From DQG towards DQG+T1+T2, one inequality at a time: benzonitrile (C₇H₅N), (8e, 8o)

The model geometry is planar C2v, with these bond lengths in Å: C1–N 1.15; C1–C2 1.41; C2–C3, C2–C7 1.40; C3–C4, C6–C7 1.38; C4–C5, C5–C6 1.39; C3–H1, C7–H5 1.08; C4–H2, C6–H4 1.08; C5–H3 1.08. Angles: N–C1–C2 180°, C7–C2–C3 120°, C4–C3–C2 120°, H1–C3–C2 120°, H2–C4–C3 120°. H is the Coulomb Hamiltonian of 8 electrons in the 8 natural orbitals of a ¹A₁ CASSCF/6-31G solution, with 23 inner orbitals (15 a₁, 8 b₂) kept full. This finite model is defined by its integrals in double precision, and its lower bounds say nothing about the continuum.

Orbitals (C2v labels; main atomic weights):
1 (b₁): π(C–C); C3/C7 2p 31%, C4/C6 2p 27%, C2 2p 21%
2 (b₁): π(C1–N); C1 2p 40%, N 2p 39%
3 (a₂): π(C3–C4, C6–C7); C3/C7 2p 51%, C4/C6 2p 49%
4 (b₁): π(C–C); C2 2p 28%, C5 2p 28%, C3/C7 2p 16%
5 (b₁): π*(C–N, C–C); C5 2p 28%, C2 2p 23%, C3/C7 2p 21%
6 (a₂): π*(C3–C4, C6–C7); C4/C6 2p 51%, C3/C7 2p 49%
7 (b₁): π*(C1–N); C1 2p 39%, N 2p 31%
8 (b₁): π*(C–C); C3/C7 2p 30%, C4/C6 2p 26%, C2 2p 21%

The determinant Φ with occupations |22220000⟩ lies at −322.3099 hartree. E is H's lowest singlet eigenvalue, in millihartree (mEh) from there, and −E will be called the correlation energy. Starting from the DQG lower bound, how much does each short violated inequality of type T1 or T2 buy?

Energy bounds are rounded outwards (lower ones down, upper ones up). The gaps and percentages that follow come from the printed numbers.

⟨H⟩ is linear in the one- and two-electron density matrices (the moments), so its minimum under conditions that every state obeys is a lower bound, here certified in interval arithmetic. The minimizing moments are called the optimum. With annihilators a, occupations n = a†a and their total N, ⟨B†B⟩ ≥ 0 for any linear combination B of monomials aa (D), a†a† (Q) or a†a (G). For aaa (T1) or a†aa (T2), the three-electron terms cancel in ⟨B†B + BB†⟩ ≥ 0. The moments are spin-invariant, and obey the sum rules ⟨X(N − 8)⟩ = ⟨XS_z⟩ = 0 for X = 1 or a†a.

Full CI (924 ¹A₁ functions) gives a state Ψ with the leading weights |22220000⟩ 0.849, |22111100⟩ 0.028, |22020200⟩ 0.021, |22202000⟩ 0.020, |21211010⟩ 0.010, |12211001⟩ 0.010 and occupations 1.959, 1.938, 1.897, 1.887, 0.118, 0.103, 0.060, 0.037. Ψ proves E ≤ −107.809 and is numerically exact, so a lower bound's gap to that is its own slack. DQG gives E ≥ −123.68, a gap of 15% of the correlation energy, and DQG+T1+T2 gives E ≥ −108.487 (0.63%, in 8.7 s). Each step below finds a few monomials that expose a violation in the last optimum, imposes the condition on all their combinations (a small block of its matrix), and minimizes again. Progress is given as a share of the way from DQG to DQG+T1+T2. Moments are uncertified, and those of the DQG optimum include the occupations 1.949, 1.934, 1.886, 1.874, 0.131, 0.113, 0.065, 0.048.

Step 1. The optimum violates T2 on orbitals 1, 4 [π(C–C)] and 6 [π*(C3–C4, C6–C7)]. Take B₁ = a†₁↓a₆↑a₄↑ and B₂ = a†₄↓a₆↑a₁↑ (braces are anticommutators).
rounded mean of | Ψ | DQG
{B₁†, B₁} = (1−n₁↓)n₄↑n₆↑ + n₁↓(1−n₄↑)(1−n₆↑) = n₁↓ − n₁↓n₄↑ − n₁↓n₆↑ + n₄↑n₆↑ | 0.036 | 0.040
{B₂†, B₂} = n₁↑(1−n₄↓)n₆↑ + (1−n₁↑)n₄↓(1−n₆↑) | 0.010 | 0.000
{B₁†, B₂} = −[n₆↑ + (1−n₆↑)]a†₄↑a†₄↓a₁↓a₁↑ = −a†₄↑a†₄↓a₁↓a₁↑ | −0.008 | −0.015
In the last column B₂ has a mean square of about zero, which by Cauchy–Schwarz leaves no room for such a cross term. For B = B₁ + 2B₂, ⟨B†B + BB†⟩ = 0.040 + 4×0.000 − 4×0.015 = −0.020, against 0.044 in Ψ. Then E ≥ −123.63, up by 0.05, and 0.3% of the way.

Step 2. The optimum violates T2 on orbitals 2 [π(C1–N)], 4 [π(C–C)], 6 [π*(C3–C4, C6–C7)] and 8 [π*(C–C)]. Take B₁ = a†₆↓a₈↑a₂↑ and B₂ = a†₆↓a₈↑a₄↑.
rounded mean of | Ψ | after step 1
{B₁†, B₁} = n₂↑(1−n₆↓)n₈↑ + (1−n₂↑)n₆↓(1−n₈↑) = n₆↓ − n₂↑n₆↓ + n₂↑n₈↑ − n₆↓n₈↑ | 0.0116 | 0.0086
{B₂†, B₂} = n₄↑(1−n₆↓)n₈↑ + (1−n₄↑)n₆↓(1−n₈↑) | 0.0094 | 0.0006
{B₁†, B₂} = [(1−n₆↓)n₈↑ − n₆↓(1−n₈↑)]a†₂↑a₄↑ = −(n₆↓ − n₈↑)a†₂↑a₄↑ | −0.0004 | −0.0071
In the last column the cross term's size exceeds the Cauchy–Schwarz limit √(0.0086×0.0006) = 0.0023. For B = B₁ + B₂, ⟨B†B + BB†⟩ = 0.0086 + 0.0006 − 2×0.0071 = −0.0050, against 0.0202 in Ψ. Then E ≥ −123.60, up by 0.03, and 0.5% of the way.

Step 3. The optimum violates T2 on orbitals 1 [π(C–C)], 3 [π(C3–C4, C6–C7)], 5 [π*(C–N, C–C)] and 7 [π*(C1–N)]. Take B₁ = a†₃↓a₇↑a₁↑ and B₂ = a†₃↓a₅↑a₁↑.
rounded mean of | Ψ | after step 2
{B₁†, B₁} = n₁↑(1−n₃↓)n₇↑ + (1−n₁↑)n₃↓(1−n₇↑) = n₃↓ − n₁↑n₃↓ + n₁↑n₇↑ − n₃↓n₇↑ | 0.0126 | 0.0103
{B₂†, B₂} = n₁↑(1−n₃↓)n₅↑ + (1−n₁↑)n₃↓(1−n₅↑) | 0.0103 | 0.0017
{B₁†, B₂} = [n₁↑(1−n₃↓) − (1−n₁↑)n₃↓]a†₇↑a₅↑ = (n₁↑ − n₃↓)a†₇↑a₅↑ | 0.0009 | 0.0082
In the last column the cross term's size exceeds the Cauchy–Schwarz limit √(0.0103×0.0017) = 0.0042. For B = B₁ − B₂, ⟨B†B + BB†⟩ = 0.0103 + 0.0017 − 2×0.0082 = −0.0044, against 0.0211 in Ψ. Then E ≥ −123.57, up by 0.03, and 0.7% of the way.

Step 4. The optimum violates T2 on orbitals 1 [π(C–C)], 2 [π(C1–N)], 3 [π(C3–C4, C6–C7)] and 5 [π*(C–N, C–C)]. Take B₁ = a†₁↓a₅↑a₃↑, B₂ = a†₃↓a₅↑a₂↑ and B₃ = a†₃↓a₅↑a₁↑.
rounded mean of | Ψ | after step 3
{B₁†, B₁} = (1−n₁↓)n₃↑n₅↑ + n₁↓(1−n₃↑)(1−n₅↑) = n₁↓ − n₁↓n₃↑ − n₁↓n₅↑ + n₃↑n₅↑ | 0.0305 | 0.0284
{B₂†, B₂} = n₂↑(1−n₃↓)n₅↑ + (1−n₂↑)n₃↓(1−n₅↑) | 0.0208 | 0.0168
{B₃†, B₃} = n₁↑(1−n₃↓)n₅↑ + (1−n₁↑)n₃↓(1−n₅↑) | 0.0103 | 0.0039
{B₁†, B₂} = [n₅↑ + (1−n₅↑)]a†₃↑a†₃↓a₂↑a₁↓ = a†₃↑a†₃↓a₂↑a₁↓ | −0.0029 | −0.0048
{B₁†, B₃} = −[n₅↑ + (1−n₅↑)]a†₃↑a†₃↓a₁↓a₁↑ = −a†₃↑a†₃↓a₁↓a₁↑ | −0.0081 | −0.0121
{B₂†, B₃} = [(1−n₃↓)n₅↑ − n₃↓(1−n₅↑)]a†₂↑a₁↑ = −(n₃↓ − n₅↑)a†₂↑a₁↑ | −0.0019 | −0.0072
For B = B₁ + B₂ + 2B₃, the last column gives ⟨B†B + BB†⟩ = 0.0284 + 0.0168 + 4×0.0039 − 2×0.0048 − 4×0.0121 − 4×0.0072 = −0.0260, against 0.0467 in Ψ. Then E ≥ −123.51, up by 0.06, and 1.1% of the way.

Step 5. The optimum violates T2 on orbitals 3 [π(C3–C4, C6–C7)], 5 [π*(C–N, C–C)], 7 [π*(C1–N)] and 8 [π*(C–C)]. Take B₁ = a†₈↓a₅↑a₃↑, B₂ = a†₇↓a₈↑a₃↑ and B₃ = a†₅↓a₈↑a₃↑.
rounded mean of | Ψ | after step 4
{B₁†, B₁} = n₃↑n₅↑(1−n₈↓) + (1−n₃↑)(1−n₅↑)n₈↓ = n₈↓ + n₃↑n₅↑ − n₃↑n₈↓ − n₅↑n₈↓ | 0.0376 | 0.0370
{B₂†, B₂} = n₃↑(1−n₇↓)n₈↑ + (1−n₃↑)n₇↓(1−n₈↑) | 0.0120 | 0.0071
{B₃†, B₃} = n₃↑(1−n₅↓)n₈↑ + (1−n₃↑)n₅↓(1−n₈↑) | 0.0099 | 0.0058
{B₁†, B₂} = −[n₃↑ + (1−n₃↑)]a†₅↑a†₇↓a₈↓a₈↑ = −a†₅↑a†₇↓a₈↓a₈↑ | 0.0009 | 0.0022
{B₁†, B₃} = −[n₃↑ + (1−n₃↑)]a†₅↑a†₅↓a₈↓a₈↑ = −a†₅↑a†₅↓a₈↓a₈↑ | −0.0071 | −0.0141
{B₂†, B₃} = −[n₃↑n₈↑ − (1−n₃↑)(1−n₈↑)]a†₅↓a₇↓ = (1 − n₃↑ − n₈↑)a†₅↓a₇↓ | 0.0009 | 0.0073
For B = B₁ − B₂ + 2B₃, the last column gives ⟨B†B + BB†⟩ = 0.0370 + 0.0071 + 4×0.0058 − 2×0.0022 − 4×0.0141 − 4×0.0073 = −0.0227, against 0.0554 in Ψ. Then E ≥ −123.44, up by 0.07, and 1.6% of the way.

Step 6. The optimum violates T2 on orbitals 1 [π(C–C)], 2 [π(C1–N)], 4 [π(C–C)] and 6 [π*(C3–C4, C6–C7)]. Take B₁ = a†₁↓a₆↑a₄↑, B₂ = a†₂↓a₆↑a₁↑ and B₃ = a†₄↓a₆↑a₁↑.
rounded mean of | Ψ | after step 5
{B₁†, B₁} = (1−n₁↓)n₄↑n₆↑ + n₁↓(1−n₄↑)(1−n₆↑) = n₁↓ − n₁↓n₄↑ − n₁↓n₆↑ + n₄↑n₆↑ | 0.0359 | 0.0382
{B₂†, B₂} = n₁↑(1−n₂↓)n₆↑ + (1−n₁↑)n₂↓(1−n₆↑) | 0.0129 | 0.0093
{B₃†, B₃} = n₁↑(1−n₄↓)n₆↑ + (1−n₁↑)n₄↓(1−n₆↑) | 0.0101 | 0.0049
{B₁†, B₂} = [n₆↑ + (1−n₆↑)]a†₂↓a†₄↑a₁↓a₁↑ = a†₂↓a†₄↑a₁↓a₁↑ | −0.0013 | −0.0028
{B₁†, B₃} = −[n₆↑ + (1−n₆↑)]a†₄↑a†₄↓a₁↓a₁↑ = −a†₄↑a†₄↓a₁↓a₁↑ | −0.0081 | −0.0136
{B₂†, B₃} = −[n₁↑n₆↑ − (1−n₁↑)(1−n₆↑)]a†₄↓a₂↓ = (1 − n₁↑ − n₆↑)a†₄↓a₂↓ | −0.0009 | −0.0074
For B = B₁ + B₂ + 2B₃, the last column gives ⟨B†B + BB†⟩ = 0.0382 + 0.0093 + 4×0.0049 − 2×0.0028 − 4×0.0136 − 4×0.0074 = −0.0225, against 0.0506 in Ψ. Then E ≥ −123.33, up by 0.11, and 2.3% of the way.

Step 7. The optimum violates T2 on orbitals 3 [π(C3–C4, C6–C7)], 4 [π(C–C)], 5 [π*(C–N, C–C)] and 6 [π*(C3–C4, C6–C7)]. Take B₁ = a†₆↓a₆↑a₅↓ and B₂ = a†₄↓a₆↑a₃↓.
rounded mean of | Ψ | after step 6
{B₁†, B₁} = n₅↓n₆↑(1−n₆↓) + (1−n₅↓)(1−n₆↑)n₆↓ = n₆↓ + n₅↓n₆↑ − n₅↓n₆↓ − n₆↑n₆↓ | 0.0289 | 0.0262
{B₂†, B₂} = n₃↓(1−n₄↓)n₆↑ + (1−n₃↓)n₄↓(1−n₆↑) | 0.0081 | 0.0025
{B₁†, B₂} = [n₆↑ + (1−n₆↑)]a†₄↓a†₅↓a₆↓a₃↓ = a†₄↓a†₅↓a₆↓a₃↓ | 0.0058 | 0.0114
In the last column the cross term's size exceeds the Cauchy–Schwarz limit √(0.0262×0.0025) = 0.0081. For B = B₁ − 2B₂, ⟨B†B + BB†⟩ = 0.0262 + 4×0.0025 − 4×0.0114 = −0.0094, against 0.0381 in Ψ. Then E ≥ −123.32, up by 0.01, and 2.4% of the way.

Step 8. The optimum violates T2 on orbitals 1 [π(C–C)], 2 [π(C1–N)], 4 [π(C–C)] and 6 [π*(C3–C4, C6–C7)]. Take B₁ = a†₁↓a₆↑a₄↑, B₂ = a†₄↓a₆↑a₂↑ and B₃ = a†₄↓a₆↑a₁↑.
rounded mean of | Ψ | after step 7
{B₁†, B₁} = (1−n₁↓)n₄↑n₆↑ + n₁↓(1−n₄↑)(1−n₆↑) = n₁↓ − n₁↓n₄↑ − n₁↓n₆↑ + n₄↑n₆↑ | 0.0359 | 0.0359
{B₂†, B₂} = n₂↑(1−n₄↓)n₆↑ + (1−n₂↑)n₄↓(1−n₆↑) | 0.0226 | 0.0174
{B₃†, B₃} = n₁↑(1−n₄↓)n₆↑ + (1−n₁↑)n₄↓(1−n₆↑) | 0.0101 | 0.0062
{B₁†, B₂} = [n₆↑ + (1−n₆↑)]a†₄↑a†₄↓a₂↑a₁↓ = a†₄↑a†₄↓a₂↑a₁↓ | −0.0003 | −0.0006
{B₁†, B₃} = −[n₆↑ + (1−n₆↑)]a†₄↑a†₄↓a₁↓a₁↑ = −a†₄↑a†₄↓a₁↓a₁↑ | −0.0081 | −0.0121
{B₂†, B₃} = [(1−n₄↓)n₆↑ − n₄↓(1−n₆↑)]a†₂↑a₁↑ = −(n₄↓ − n₆↑)a†₂↑a₁↑ | −0.0026 | −0.0105
For B = B₁ + B₂ + 2B₃, the last column gives ⟨B†B + BB†⟩ = 0.0359 + 0.0174 + 4×0.0062 − 2×0.0006 − 4×0.0121 − 4×0.0105 = −0.0135, against 0.0555 in Ψ. Then E ≥ −123.30, up by 0.02, and 2.5% of the way.

Some later steps, taken in the same way:
step | type | the block's lowest eigenvalue | E ≥ | of the way | gap over −E
10 | T1 | −0.0025 | −123.21 | 3.1% | 14%
15 | T2 | −0.0033 | −122.87 | 5.3% | 14%
20 | T1 | −0.0014 | −122.46 | 8.0% | 14%
30 | T1 | −0.0017 | −122.08 | 11% | 13%
40 | T1 | −0.00027 | −122.01 | 11% | 13%

At step 10, withdrawing the block of step 1, 2, 3, 4, 5, 6, 7 or 8 would cost under 0.01, under 0.01, under 0.01, 0.04, 0.09, 0.11, under 0.01 or under 0.01 mEh. After step 40, the whole matrices still have an eigenvalue of −0.014 in T1 and −0.019 in T2.